The 5gφ level of BH⁵⁺ at R = 1.5 bohr

An electron in ℝ³ has H = −½Δ − 5/r_A − 1/r_B in atomic units, with A and B fixed 1.5 apart. In ξ = (r_A+r_B)/1.5 and η = (r_B−r_A)/1.5, 5gφ has axial angular momentum m = 3, no node in ξ and one node in η. We enclose the 5gφ eigenvalue E.

Bounds are rounded outwards (lower ones down, upper ones up). Gaps and percentages come from the printed numbers, unless stated otherwise.

At R = 0 the level is the 5g state of charge 6, at −18/25. 4fφ and 5gφ never cross, so at large R they end at −25/32 (n = 4 on A) and −1/2 (n = 5 on A), 5gφ with parabolic numbers n₁ = 0, n₂ = 1. The united-atom series −18/25 + (2/1375)R² estimates −0.71673, without proof.

With E = −(8/9)p², 2r_Ar_B(H−E) splits into
X = −∂(ξ²−1)∂ + 9/(ξ²−1) + p²(ξ²−1) − 9ξ on ξ > 1 and Y = −∂(1−η²)∂ + 9/(1−η²) + p²(1−η²) − 6η on |η| < 1.
Let α be X's lowest eigenvalue, and β Y's second. Both grow with p, and they cancel at the p of 5gφ. So any p and λ with α ≥ λ ≥ −β prove E ≥ −(8/9)p², and the reverse inequalities prove the reverse.

For a lower bound take p = 0.9 and λ = −20.45, and put ν = 9/2p = 5 and x = 1.8(ξ−1). Expand in Laguerre functions, f = x^(3/2) e^(−x/2) Σ cₖLₖ⁽³⁾(x), whose squared norms go as the binomials C(k+3,3). X is the diagonal 3.6(k+2) − ν(ν−1) − 9, plus D†D with D = x d/dx + x/2 − 4, minus 8.1/(x+3.6). D†D is a sum of squares that link neighbouring k. The last term is −9/4 plus more squares, since f²x/(x+3.6) is the minimum of (f−d)² + xd²/3.6 over a second series d with coefficients dₖ. Dropping the squares that reach k ≥ 3 can only lower X + 20.45. It leaves a diagonal tail ≥ 7.20 and this form, exact in the proof and rounded here:
−3.6c₀² + 36c₂² + (2.5c₀ + 4c₁)² + 4(1.5c₁ + 5c₂)² + 2.25(c₀ − d₀)² + 9(c₁ − d₁)² + 22.5(c₂ − d₂)² + 2.5(d₀ − d₁)² + 12.5(d₁ − d₂)².
Gaussian elimination, here and below on the exact form, gives the pivots 4.75 (d₀), 3.83 (c₀), 22.3 (d₁), 6.35 (c₁), 26.3 (d₂), 15.0 (c₂). Each negative one counts an eigenvalue under λ, and with no negative pivot, α ≥ −20.45.

On series Σ (2l+1)uₗPₗ⁽³⁾(η) of associated Legendre functions, Y − 20.45 has the form Σ C(l+3,6)[(2l+1)(l²+l−26.45)uₗ² + 6(l+4)(uₗ−uₗ₊₁)² + 0.81(l+4)(l+5)(uₗ−uₗ₊₂)²/(2l+3)]. Dropping the squares that reach l ≥ 8 leaves a tail ≥ 45.55 and this symmetric 5×5 band matrix:
l | diagonal | to l+1 | to l+2 | pivot
3 | −54.11 | −42 | −5.04 | −54.1
4 | 8.763 | −336 | −37.11 | 41.4
5 | 3103 | −1512 | −157.0 | 438
6 | 23570 | −5040 | – | 16052
7 | 98280 | – | – | 96207
With one negative pivot, β ≥ 20.45 and E ≥ −(8/9)(0.9)² ≥ −0.7200.

For an upper bound keep every square, but set the coefficients with k ≥ 3 or l ≥ 8 to zero, which can only raise α and β. At p = 0.895, λ = −20.6 and ν = 900/179, X + 20.6 gives
−3.742c₀² − 0.6487c₁² + 34.18c₂² + (2.528c₀ + 4c₁)² + 4(1.528c₁ + 5c₂)² + 10(0.5279c₂)² + 2.25(c₀ − d₀)² + 9(c₁ − d₁)² + 22.5(c₂ − d₂)² + 2.514(d₀ − d₁)² + 12.57(d₁ − d₂)² + 37.71d₂²,
which is about −3.6 at (d₀, c₀, d₁, c₁, d₂, c₂) = (5, 12, −1, −5, 0, 1), so α < −20.6. Y − 20.6 gives Σ C(l+3,6)[(2l+1)(l²+l−26.6)uₗ² + 6(l+4)(uₗ−uₗ₊₁)² + 0.801025(l+4)(l+5)(uₗ−uₗ₊₂)²/(2l+3)]:
l | diagonal | to l+1 | to l+2 | pivot
3 | −55.22 | −42 | −4.984 | −55.2
4 | −1.098 | −336 | −36.70 | 30.8
5 | 3055 | −1512 | −155.3 | −522
6 | 23899 | −5040 | – | 30829
7 | 112971 | – | – | 112369
With 2 negative pivots, β < 20.6 and E < −0.7120.

Keeping N Laguerre and L Legendre terms, and tuning p, gives these bounds on E. The spreads are the distances between the two bounds on α, and on β, at the true p.
N | L | α spread | β spread | lower | upper | gap/(−E) | time
0 | 0 | – | – | −1.15 | none | – | 6 ms
2 | 3 | 1 | 1 | −0.763 | −0.698 | 9.1% | 7 ms
3 | 5 | 0.01 | 0.0006 | −0.71647 | −0.71610 | 0.052% | 8 ms
4 | 5 | 6×10⁻⁵ | 0.0006 | −0.716300 | −0.716278 | 0.0031% | 7 ms
4 | 7 | 6×10⁻⁵ | 4×10⁻⁸ | −0.7162811 | −0.7162790 | 0.00029% | 7 ms
5 | 7 | 2×10⁻⁶ | 4×10⁻⁸ | −0.716280174 | −0.716280105 | 9.6×10⁻⁶% | 8 ms
The first row, with no squares, solves 8p + 4.5/p − 20.25/p² = −2.75. With long cuts but one whole group of squares omitted, the bound is −0.953 without 6(1−η) (33% too low), −0.793 without D†D (11% too low), −0.763 without the differences of the dₖ (6.5% too low) and −0.736 without p²(1−η²) (2.8% too low). The estimate −0.71673 was 0.063% too low.

Uncertified, the eigenfunctions of X and Y for 5gφ have ⟨ξ⟩ = 5.167, ⟨ξ²⟩ = 29.39, ⟨η⟩ = 0.030 and ⟨η²⟩ = 0.264. So ⟨1/r_A⟩ = (4/3)(5.167 + 0.030)/(29.39 − 0.264) = 0.238, ⟨1/r_B⟩ = (4/3)(5.167 − 0.030)/(29.39 − 0.264) = 0.235. Their unrounded values give ⟨−½Δ⟩ = 0.708 and, by the virial theorem, dE/dR = 0.0054.

Stretching BH⁵⁺ in 5gφ, cuts that reach a gap of 0.01% before rounding give:
R | p | N | L | E
0.8 | 0.48 | 4 | 5 | [−0.71904, −0.71902]
1.5 | 0.90 | 4 | 5 | [−0.71630, −0.71627]
2.5 | 1.5 | 4 | 6 | [−0.70840, −0.70838]
4 | 2.3 | 4 | 7 | [−0.68828, −0.68826]
6 | 3.4 | 4 | 8 | [−0.65534, −0.65530]
12 | 6.5 | 3 | 11 | [−0.58750, −0.58744]